The electric field gradient at S in sulfur trioxide from energy bounds alone

Sulfur trioxide, SO₃, is trigonal planar, in the yz plane with one bond along z. It has S–O = 1.45 Å. Ĥ is the Coulomb Hamiltonian of 24 electrons (16 more are frozen) in 14 orbitals: 4a₁′² 3e′⁴ 5a₁′² 4e′⁴ 2a₂″² 5e′⁴ 1e″⁴ 1a₂′² of Hartree–Fock (RHF) in cc-pVDZ, and the lowest 2 of the 4 virtual combinations closest to the STO-3G space. Its rounded integrals define a finite-basis problem, not the continuum one. Energies are in mEh, with totals counted from E(RHF) = −621.988 Eh. The Fock levels are 4a₁′ −1573 (61% on O), 3e′ −1430 (78% on O), 5a₁′ −877 (79% on O), 4e′ −741 (78% on O), 2a₂″ −739 (51% on O), 5e′ −604 (100% on O), 1e″ −557 (100% on O), 1a₂′ −530 (100% on O), 3a₂″ 77 (51% on S) and 6a₁′ 246 (60% on O). Percentages are uncertified weights of orbitals on sets of like atoms and, below, of vectors in excitations i → a of the RHF determinant (only the largest are listed).

ψ is the lowest of 861 ¹A₁ states (in C₂v), and A is the electric field gradient at S, Σq(3x² − r²)/r⁵ over all other charges q, about that nucleus (in a.u.). Operators are projected on these states. Enclose ⟨A⟩ in ψ from the concavity of the lowest energy of Ĥ + λA, using a sharp floor under the second level and these trial states, found anew at each λ in fixed orbitals: Ritz vectors in the Hartree–Fock determinant's Krylov spaces. Bounds are rounded outwards. Widths are taken from the printed bounds; other table entries, intermediate steps and diagnostics use unrounded values.

As exceptions, the worked example's bounds on ⟨A⟩, its δ, each λ* and ratios quoted in the text come from the printed numbers. The Ritz bound U is rounded up, and Temple's L down.

Shell by shell, RHF gives −0.883 (nuclei and frozen electrons) + 2×0.064 (4a₁′) + 4×0.523 (3e′) + 2×0.014 (5a₁′) + 4×0.805 (4e′) − 2×1.926 (2a₂″) + 4×0.127 (5e′) + 4×0.022 (1e″) + 2×0.041 (1a₂′) ≈ 1.41. A's spectrum lies between A₋ = −11 and A₊ = 5.5. With ψ as a trial state, the lowest ¹A₁ level of Ĥ + λ(A − 1.4) obeys E₀(λ) ≤ E₀(0) + λ(⟨A⟩ − 1.4). So ⟨A⟩ is enclosed by a Ritz bound U ≥ E₀(0) and Temple's L = E − σ²/(β − E) ≤ E₀(±λ), where E and σ are a trial state's mean energy and spread. β is the second level (at λ = 0, 73% 1e″ → 3a₂″) rounded down, and is proved by an untimed Cholesky factorization after lifting the lowest state. λ is in mEh per a.u.

Krylov 4 (4 functions) has U = −68.16. At λ = 10, L = −75.709 − 62.063²/(230 + 75.709) ≈ −88.31, so ⟨A⟩ ≥ 1.4 + (−88.31 + 68.16)/10 ≈ −0.7. At λ = −20, L = −65.790 − 32.906²/(315 + 65.790) ≈ −68.64, so ⟨A⟩ ≤ 1.4 + (−68.16 + 68.64)/20 ≈ 1.5.
λ | E | σ | β | L | ⟨A⟩
−100 | −185.69 | 114 | 285 | −213.46 | ≤ 2.9
−50 | −89.01 | 65.8 | 354 | −98.77 | ≤ 2.1
−20 | −65.79 | 32.9 | 315 | −68.64 | ≤ 1.5
−10 | −65.02 | 35.6 | 291 | −68.59 | ≤ 1.5
−5 | −66.07 | 40.3 | 277 | −70.81 | ≤ 2.0
0 | −68.16 | 46.6 | 263 | −74.73 | –
2 | −69.30 | 49.5 | 256 | −76.84 | ≥ −3.0
5 | −71.35 | 54.0 | 247 | −80.53 | ≥ −1.1
10 | −75.71 | 62.1 | 230 | −88.31 | ≥ −0.7
20 | −88.14 | 78.5 | 193 | −110.07 | ≥ −0.7
50 | −156.52 | 124 | 52 | −230.81 | ≥ −1.9

Summed over excited states, the uncertified curvature −E₀″(0) is χ = 2×3.35²/501 (72% 2a₂″ → 3a₂″) + 2×0.727²/748 (59% 5a₁′ → 6a₁′) + 2×0.785²/831 (27% 1e″² → 3a₂″²) + … ≈ 0.0489. If the uncertainty δ = U − L(0) = 6.57 and χ stayed constant, ±λ would give a width of 2δ/λ + χλ, which is least, 1.6, at λ* = √(13.14/0.0489) ≈ 16. Of the actual 2.2, rounding aside, about 54% comes from the errors of L, 35% from curvature and the rest from the error of U. Upper bounds E cannot replace L: doing so at λ = ±2 would claim [0.830, 0.918], and miss the true 0.773.

For each trial space, trying round λ in a range set by λ*, the excitation gap and A's spread, and with the width in units of 0.640, the distance from RHF's 1.413 to the uncertified true 0.773:
trial | dimension | ms each | δ | λ* | best λ tried | lower | upper | width
RHF | 1 | <0.1 | 390 | 130 | 20, −50 | A₋ | A₊ | 26
Krylov 2 | 2 | 1 | 68 | 53 | 20, −50 | −5.2 | 3.2 | 13
Krylov 4 | 4 | 2 | 6.6 | 16 | 10, −20 | −0.7 | 1.5 | 3.4
Krylov 6 | 6 | 3 | 0.75 | 5.5 | ±5 | 0.44 | 1.01 | 0.89
Krylov 8 | 8 | 4 | 0.076 | 1.8 | ±2 | 0.68 | 0.86 | 0.28
Krylov 12 | 12 | 7 | 0.00028 | 0.11 | ±0.1 | 0.767 | 0.779 | 0.019

From Krylov 4 to Krylov 12, δ shrinks 24000-fold and the width 180-fold. The RHF value, 1.4126, is first excluded by Krylov 6, and Krylov 12 proves that correlation in this space lowers ⟨A⟩ by 0.633 to 0.646 a.u. ⟨A⟩ is positive, as Krylov 6 is the first to prove. Of the uncertified shift, −0.640, changes of occupation (chiefly 2a₂″ −0.016, 5e′ −0.018, 1e″ −0.055, 3a₂″ +0.071 and 6a₁′ +0.041) supply −0.229. The other −0.411 is off-diagonal, A_pq times the density matrix, with its largest term from 2a₂″–3a₂″ (2×2.59×(−0.0753) ≈ −0.39).

Varying S–O, with new orbitals but λ kept near its best value above, Krylov 12 gives:
S–O | RHF value | β − U | δ | λ | lower | upper
1.30 Å | 1.71 | 482 | 5.0×10⁻⁵ | ±0.05 | 1.3136 | 1.3178
1.45 Å | 1.41 | 333 | 0.00028 | ±0.1 | 0.767 | 0.779
1.70 Å | 1.97 | 173 | 0.0085 | ±0.5 | 0.620 | 0.688
2.00 Å | 4.88 | 104 | 0.099 | ±0.5 | 2.87 | 3.32
2.30 Å | 7.17 | 126 | 0.039 | ±0.5 | 6.51 | 6.70

So ⟨A⟩ is lower at 1.70 Å than at any other value shown.